Sum-rule bounds on the polarizability of OBBO

OBBO is linear, in the order O–B–B–O along z. It has O–B = 1.20 Å and B–B = 1.65 Å. Ĥ is the Coulomb Hamiltonian of 10 electrons (16 more are frozen) in 10 orbitals: 5σg² 1πu⁴ 1πg⁴ of Hartree–Fock (RHF) in aug-cc-pVDZ, and the 5 virtual combinations spanning their coupled response to an electric field along z. Its rounded integrals define a finite-basis problem, not the continuum one. Energies are in Eh, with totals counted from E(RHF) = −199.207 Eh. The Fock levels are 5σg −0.643 (71% on O), 1πu −0.562 (70% on O), 1πg −0.541 (79% on O), v₁ 0.080, v₂ 0.276 and v₃ 0.384. Percentages are uncertified weights of orbitals on sets of like atoms and, below, of vectors in excitations i → a of the RHF determinant (only the largest are listed).

ψ is the lowest of 2584 ¹Ag states (in D₂h). An excited state n, at ω above it, has strength s = |⟨n|Z|ψ⟩|², where Z sums the electrons' coordinates. Bound α_zz = 2Σs/ω in atomic units, from the sums m_k = Σsωᵏ, which are expectation values in ψ, and a sharp floor under ω. Bounds are rounded outwards. Widths are taken from the printed bounds; other table entries, intermediate steps and diagnostics use unrounded values.

Z takes ψ into 2484 excited ¹B₁u states, as 62% 1πg → v₁, 21% 5σg → v₂ and 14% 1πu → v₃. The lowest (92% 1πg → v₁) has ω ≥ Δ = 0.329. Both ψ and Δ come from an untimed diagonalization, and are then verified. The sums are m₀ = 8.36567, m₁ = 4.31288, m₂ = 2.46655 and m₃ = 1.64032. Putting every ω at Δ gives Unsöld's α_zz ≤ 2m₀/Δ = 16.731/0.329 ≈ 50.9. The mean is a₁ = m₁/m₀ = 0.51555, so by convexity α_zz ≥ 16.731/0.51555 ≈ 32.4. With the variance b₁² = m₂/m₀ − a₁² ≈ 0.02905, the worst case is a 2×2 matrix with elements a₁, b₁ and a* that has one level at Δ. That needs a* = 0.329 + 0.02905/(0.51555 − 0.329) ≈ 0.485, so α_zz ≤ 16.731/(0.51555 − 0.02905/0.4848) ≈ 36.8. From m₃ the true element is a₂ ≈ 1.001, and 16.731/(0.51555 − 0.02905/1.001) ≈ 34.38 is a lower bound again. In general the sums through m_2k fix k Lanczos steps, and α_zz = 2m₀/(a₁ − b₁²/(a₂ − b₂²/…)). As the derivatives of 1/ω alternate in sign, this is too low when cut off after a_k (Gauss), and too high when closed by the a* that puts a pole at Δ (Radau):
k | a_k | b_k | a* | α_zz ≥ | ≤ | width/middle
1 | 0.5155 | 0.1705 | 0.4848 | 32.4 | 36.8 | 13%
2 | 1.001 | 0.5051 | 0.8229 | 34.38 | 35.34 | 2.8%
3 | 1.630 | 0.7173 | 0.9663 | 34.77 | 35.03 | 0.74%
4 | 2.301 | 0.8182 | 0.8308 | 34.848 | 34.904 | 0.16%
5 | 2.688 | 1.166 | 1.061 | 34.860 | 34.874 | 0.040%
6 | 3.258 | 1.236 | 1.024 | 34.8624 | 34.8656 | 0.0092%

The 6 steps take 32 ms. At k = 2, Gauss puts the rounded strengths 7.607 at 0.462 and 0.759 at 1.055, and Radau 2.424 at 0.329, 5.775 at 0.567 and 0.166 at 1.444. The uncertified spectrum's main lines are 5.58 at 0.416 (92% 1πg → v₁), 2.08 at 0.658 (96% 5σg → v₂) and 0.505 at 0.742 (92% 1πu → v₃). Radau's pole at Δ gives 42% of its bound, but that level is dark. The upper side has 50% of the unrounded slack. The oscillator strengths sum to 2m₁ = 8.63, against 10 active electrons.

For comparison, coupled Hartree–Fock with all electrons and all of aug-cc-pVDZ gives α_zz = 38.5 (uncertified). At a frequency ν < 0.329, 2/ω becomes 1/(ω − ν) + 1/(ω + ν). At k = 6, the ν² coefficient of α_zz lies in [172.65, 173.02], and α_zz(ν) in:
ν | k = 1 | k = 2 | k = 6
0.099 | [33.6, 39.4] | [35.9, 37.5] | [36.6499, 36.6579]
0.2 | [38.2, 51.7] | [42.0, 46.9] | [43.705, 43.769]
0.3 | [49.0, 154.3] | [58.5, 116.0] | [65.9, 68.3]

Changing O–B from 1.20 Å, with new orbitals:
O–B | Δ | m₀ | a₁ | b₁ | α_zz at k = 1 | at k = 6
1.00 Å | 0.463 | 7.079 | 0.6150 | 0.127 | [23.0, 24.2] | [23.5994, 23.6003]
1.40 Å | 0.237 | 10.35 | 0.4323 | 0.206 | [47.9, 61.2] | [55.158, 55.180]
1.60 Å | 0.176 | 12.83 | 0.3755 | 0.234 | [68.3, 101.0] | [86.14, 86.36]
1.90 Å | 0.178 | 12.32 | 0.3550 | 0.222 | [69.4, 99.9] | [81.22, 81.53]

So α_zz is higher at 1.60 Å than at any other value shown.